Lattice gas on a chain with the infinite-range repulsion 256(3/4)ʳ, altered at short range

Each site of an infinite chain holds at most one classical particle, and every pair at distance r costs V(r) = 256(3/4)ʳ, except that V(2) = 192. Bound the least energy per site, E₀, over all configurations of density θ = 3/8, 2/5, 2/3 or 5/7.

Bounds, including those on the terms of a sum, are rounded outwards (lower ones down, upper ones up). Gaps come from the printed bounds.

Number the particles along the chain. The distance from one to its k-th successor is an integer with mean k/θ. If a potential U is convex, Jensen's inequality says that it costs least when that distance takes only the two nearest integers. Summing over k gives Hubbard's lower bound.

Here V = 192, 192, 108, 81, 243/4, 729/16, … is not convex, as its second difference is −84 at r = 2. The greatest convex U below V differs from it in U(2) = 150.

Another bound treats distances below R exactly, by a linear program over the frequencies of R-site windows. The positive tail can be dropped, or kept as a convex potential by extending it linearly inwards. For R = 3 the extension is 162 and 135 at r = 1 and 2, which leaves 30 and 57 for the windows. Hubbard's bound on the convex part is then added to theirs.

At θ = 3/8, k = 1 to 3 cost at least (U(2) + 2U(3))/3 = 122, (2U(5) + U(6))/3 = 55.6875 and U(8) ≥ 25.6289 per particle. Each further 3 in k adds 8 to the distances, and all those terms add at least 22.3965. The sum, times θ, gives E₀ ≥ 84.642. The most even pattern, 10100100 repeated, has E ≤ 89.893. Repeating 1100100100100100 does better, with E ≤ 85.832. So Hubbard's bound leaves a gap of 1.4% of that energy. The table gives the lower bounds from windows, with their gaps.

R | tail dropped | tail kept
3 | 12.000 (86%) | 84.642 (1.4%)
6 | 55.875 (35%) | 85.275 (0.65%)
8 | 69.615 (19%) | 85.675 (0.18%)
10 | 77.039 (10%) | 85.675 (0.18%)

So 85.675 ≤ E₀ ≤ 85.832.

At θ = 2/5, k = 1 to 2 cost at least (U(2) + U(3))/2 = 129 and U(5) = 60.75 per particle. Each further 2 in k adds 5 to the distances, and all those terms add at least 58.10. The sum, times θ, gives E₀ ≥ 99.14. The most even pattern, 10100 repeated, has E ≤ 107.55. Repeating 1100100100 does better, with E ≤ 100.52. So Hubbard's bound leaves a gap of 1.4%.

R | tail dropped | tail kept
3 | 19.20 (81%) | 99.14 (1.4%)
6 | 67.80 (33%) | 100.15 (0.37%)
8 | 83.06 (17%) | 100.36 (0.16%)
10 | 89.08 (11%) | 100.36 (0.16%)

So 100.36 ≤ E₀ ≤ 100.52.

At θ = 2/3, k = 1 to 2 cost at least (U(1) + U(2))/2 = 171 and U(3) = 108 per particle. Each further 2 in k adds 3 to the distances, and all those terms add at least 201.405. The sum, times θ, gives E₀ ≥ 320.27. The most even pattern, 110 repeated, has E ≤ 334.28. No period of up to 18 sites does better. So Hubbard's bound leaves a gap of 4.2%.

R | tail dropped | tail kept
3 | 128.00 (62%) | 334.27 (0.0030%)
6 | 247.25 (26%) | 334.27 (0.0030%)
8 | 289.01 (14%) | 334.27 (0.0030%)
10 | 309.81 (7.3%) | 334.27 (0.0030%)

So 334.27 ≤ E₀ ≤ 334.28, which meet to within rounding.

At θ = 5/7, k = 1 to 5 cost at least (3U(1) + 2U(2))/5 = 175.2, (U(2) + 4U(3))/5 = 116.4, (4U(4) + U(5))/5 = 76.95, (2U(5) + 3U(6))/5 = 51.6375 and U(7) ≥ 34.1718 per particle. Each further 5 in k adds 7 to the distances, and all those terms add at least 69.4379. The sum, times θ, gives E₀ ≥ 374.14. The most even pattern, 1110110 repeated, has E ≤ 392.15. No period of up to 18 sites does better. So Hubbard's bound leaves a gap of 4.6%.

R | tail dropped | tail kept
3 | 164.57 (58%) | 392.14 (0.0026%)
6 | 297.32 (24%) | 392.14 (0.0026%)
8 | 339.28 (13%) | 392.14 (0.0026%)
10 | 361.76 (7.7%) | 392.14 (0.0026%)

So 392.14 ≤ E₀ ≤ 392.15, which meet to within rounding.

The linear programs took 0.7 s.